Ising star of six spins with a mode that stretches one bond

With Pauli matrices X, Y, Z, and no cut-off on the quanta, whose energy is the unit,
H = h + a†a + gV(a + a†), g = 2,
h = 0.5(X₁ + X₂ + X₃ + X₄ + X₅ + X₆) − 0.25(Z₁Z₂ + Z₁Z₃ + Z₁Z₄ + Z₁Z₅ + Z₁Z₆),
V = Z₁Z₆.
Enclose the lowest energy E.

Bounds are rounded outwards (lower ones down, upper ones up). Gaps come from the printed numbers.

h has the lowest level −3.163. With |A|² = A†A, dropping |a + gV|² leaves h − 4V² ≥ −7.164, where
V² = 1.
The bound ignores the commutators
C = [h, V] = −i(Y₁Z₆ + Z₁Y₆),
D = [V, C] = −2(X₁ + X₆),
C†C = 2 + 2X₁X₆.

Eigenstates have ⟨[H, Va]⟩ = ⟨(C − V)a − gV²⟩ = 0. Adding cg times this and its adjoint turns the square into |a + g(1 − c)V − gcC|², and leaves h − g²[(1 + c²)V² − c(1 − c)D + c²C†C]. Its lowest level, a lower bound on E for any c, is at least −6.896 at c = 0.02, −6.780 at 0.03, −6.603 at 0.05, −6.873 at 0.1 and −7.630 at 0.15 (near the best of eleven values tried, 20 ms in all). For c = 0.05 the operator is
h − 4.01V² + 0.19D − 0.01C†C = −4.03 + 0.12(X₁ + X₆) + 0.5(X₂ + X₃ + X₄ + X₅) − 0.25(Z₁Z₂ + Z₁Z₃ + Z₁Z₄ + Z₁Z₅ + Z₁Z₆) − 0.02X₁X₆.

The adiabatic bound works with the coordinate q = (a + a†)/2 instead. The zero-point energy of an oscillator of frequency κ gives a†a ≥ (1 − κ²)q² − (1 − κ)/2, and what is left can be minimized at each q. The lowest level of h + 4qV is concave in q, so it lies above its chords, and its slope is at most 4 in size. At q = −2.4, −2, …, 2.4 it is at least −12.128, −10.536, −8.947, −7.366, −5.802, −4.292, −3.164, −3.857, −5.32, −6.875, −8.452, −10.039, −11.63. With κ = 0.05 the worst piece is −2.591 + 3.9725q + 0.9975q² − 0.475, at q ≈ −1.991, so E ≥ −7.022. A finer and wider grid gives −7.021 at κ = 0.05, and a coherent state at q = −2 gives E ≤ −6.535.

Ritz gives −4.279 with 1 quantum, −5.047 with 2, −5.933 with 4, −6.480 with 8 and −6.538666 with 16. From below, E ≥ x if every 64×64 pivot Fₙ = h + n − x − (n + 1)g²VFₙ₊₁⁻¹V is positive, where a completed square shows Fₙ ≥ n/2 for large n. With that and Ritz at 37 quanta, E is in [−6.5386764, −6.5386763] (0.2 s). Relative to the shift from h's level (≈ 3.38) the gaps are 19% (square), 1.9% (commutator) and 14% (adiabatic).

uncertified means | h | D | C†C
lowest level at c = 0 | −3.16 | 3.61 | 3.74
at c = 0.05 | −2.98 | 2.21 | 3.42
Ritz state, with ⟨a†a⟩ ≈ 3.9 | −2.59 | 0.42 | 3.34

As g varies, with the lower bounds on the left:
g | square | commutator (c) | adiabatic (κ) | E | coherent state
0.5 | −3.414 | −3.318 (0.2) | −3.438 (0.65) | [−3.270, −3.269] | −3.197
1 | −4.164 | −3.814 (0.2) | −4.097 (0.25) | [−3.723, −3.722] | −3.663
1.5 | −5.414 | −4.883 (0.1) | −5.294 (0.1) | [−4.833, −4.832] | −4.820
2 | −7.164 | −6.603 (0.05) | −7.021 (0.05) | [−6.539, −6.538] | −6.535
3 | −12.164 | −11.525 (0.03) | −12.006 (0.05) | [−11.510, −11.509] | −11.508
4 | −19.164 | −18.596 (0.02) | −18.999 (0) | [−18.499, −18.498] | −18.498